A waveguide of width 3 with two bulges

x | 0 | 2 | 5 | 9 | 12 | 14 | 18
ceiling | 3 | 6 | 5 | 7 | 8 | 6 | 3
floor | 0 | 1 | 2 | 3 | 2 | 0 | 0

Two hard walls run straight between these heights, and level beyond them. Bound the eigenvalues λₙ of −∇² below the continuum.

Bounds are rounded outwards (lower ones down, upper ones up), and all levels with the potential V are rounded down. Gaps and percentages come from the printed numbers.

The continuum's edge is π²/9 = 1.096623. A cross-section of width w costs at least V = π²/w², so the lowest level of −f″ + Vf is a lower bound. Trial states f(x) times the local transverse ground state instead see W = V + (π²(a² + ab + b²)/3 + (a − b)²/4)/w², where a and b are the floor's and ceiling's slopes. So every level of −f″ + Wf is an upper bound (Born–Huang).

x | w | a, b | Ww²
0 to 2 | 3 to 5 | 1/2, 3/2 | 25π²/12 + 1/4 = 20.81
2 to 5 | 5 to 3 | 1/3, −1/3 | 28π²/27 + 1/9 = 10.35
5 to 9 | 3 to 4 | 1/4, 1/2 | 55π²/48 + 1/64 = 11.32
9 to 12 | 4 to 6 | −1/3, 1/3 | 28π²/27 + 1/9 = 10.35
12 to 14 | 6 | −1, −1 | 2π² = 19.74
14 to 18 | 6 to 3 | 0, −3/4 | 19π²/16 + 9/64 = 11.86

At the energy edge − κ², the solution that decays on the left starts with f′/f = κ. By Sturm, a level lies lower exactly if f has a node or ends with f′/f < −κ. In unit steps, integrate with each step's least V at κ = 0.85, and with its largest W at κ = 0.71. The integration carries unrounded values.

to x | w there | least V | f′/f | largest W | f′/f
1 | 4 | 0.617 | 0.601 | 2.312 | 1.256
2 | 5 | 0.395 | 0.389 | 1.301 | 0.906
3 | 13/3 | 0.395 | 0.296 | 0.551 | 0.450
4 | 11/3 | 0.526 | 0.343 | 0.770 | 0.433
5 | 3 | 0.734 | 0.509 | 1.150 | 0.662
6 | 13/4 | 0.934 | 0.687 | 1.258 | 0.783
7 | 7/2 | 0.806 | 0.665 | 1.072 | 0.714
8 | 15/4 | 0.702 | 0.600 | 0.924 | 0.616
9 | 4 | 0.617 | 0.530 | 0.805 | 0.517
10 | 14/3 | 0.453 | 0.400 | 0.647 | 0.378
11 | 16/3 | 0.347 | 0.266 | 0.475 | 0.184
12 | 6 | 0.274 | 0.127 | 0.364 | −0.054
13 | 6 | 0.274 | 0.021 | 0.548 | −0.104
14 | 6 | 0.274 | −0.081 | 0.548 | −0.167
15 | 21/4 | 0.274 | −0.201 | 0.430 | −0.411
16 | 9/2 | 0.358 | −0.272 | 0.586 | −0.710
17 | 15/4 | 0.487 | −0.220 | 0.843 | −1.388
18 | 3 | 0.702 | 0.094 | 1.318 | node

The first ends above −0.85 with no node, so no level is below 0.3741. The second has a node, so λ₁ ≤ 0.5926. These and finer steps give these levels, where with V only the first is a bound:

step | levels with V | with W
1 | 0.3876, 0.6343, 0.6662, 0.9146, 1.0804 | 0.5893, 0.8649, 1.0589
1/4 | 0.4066, 0.6853, 0.7201, 0.9604 | 0.5540, 0.8037, 0.9458
1/32 | 0.4129, 0.7005, 0.7401, 0.9746 | 0.5451, 0.7875, 0.9171, 1.096539

Cutting off a lead 1.5 widths down with a Robin wall of coefficient κ leaves a tail that costs at least its threshold minus κ². So λₙ is at least the smaller of that and the cut region's n-th level, which finite elements bound by Lehmann–Goerisch. The same functions, with tails that decay at the rate κ, give upper bounds. Binding is the edge minus the upper bound.

n | κ | lower | upper | binding/edge | gap/binding
1 | 0.7621 | 0.515645 | 0.515647 | 53.0% | 0.00034%
2 | 0.6002 | 0.736261 | 0.736263 | 32.9% | 0.00056%
3 | 0.471 | 0.874698 | 0.874704 | 20.2% | 0.0027%
4 | 0.2574 | 1.03030 | 1.03032 | 6.05% | 0.030%

Neumann cuts at x = 0 and 18 leave level 5 at or above 1.221, so exactly four levels lie below the edge. Of the binding energies of the first four, in steps of 1/32, V gives 118%, 110%, 161% and 184%, and W gives 95%, 86%, 81% and 0.1%.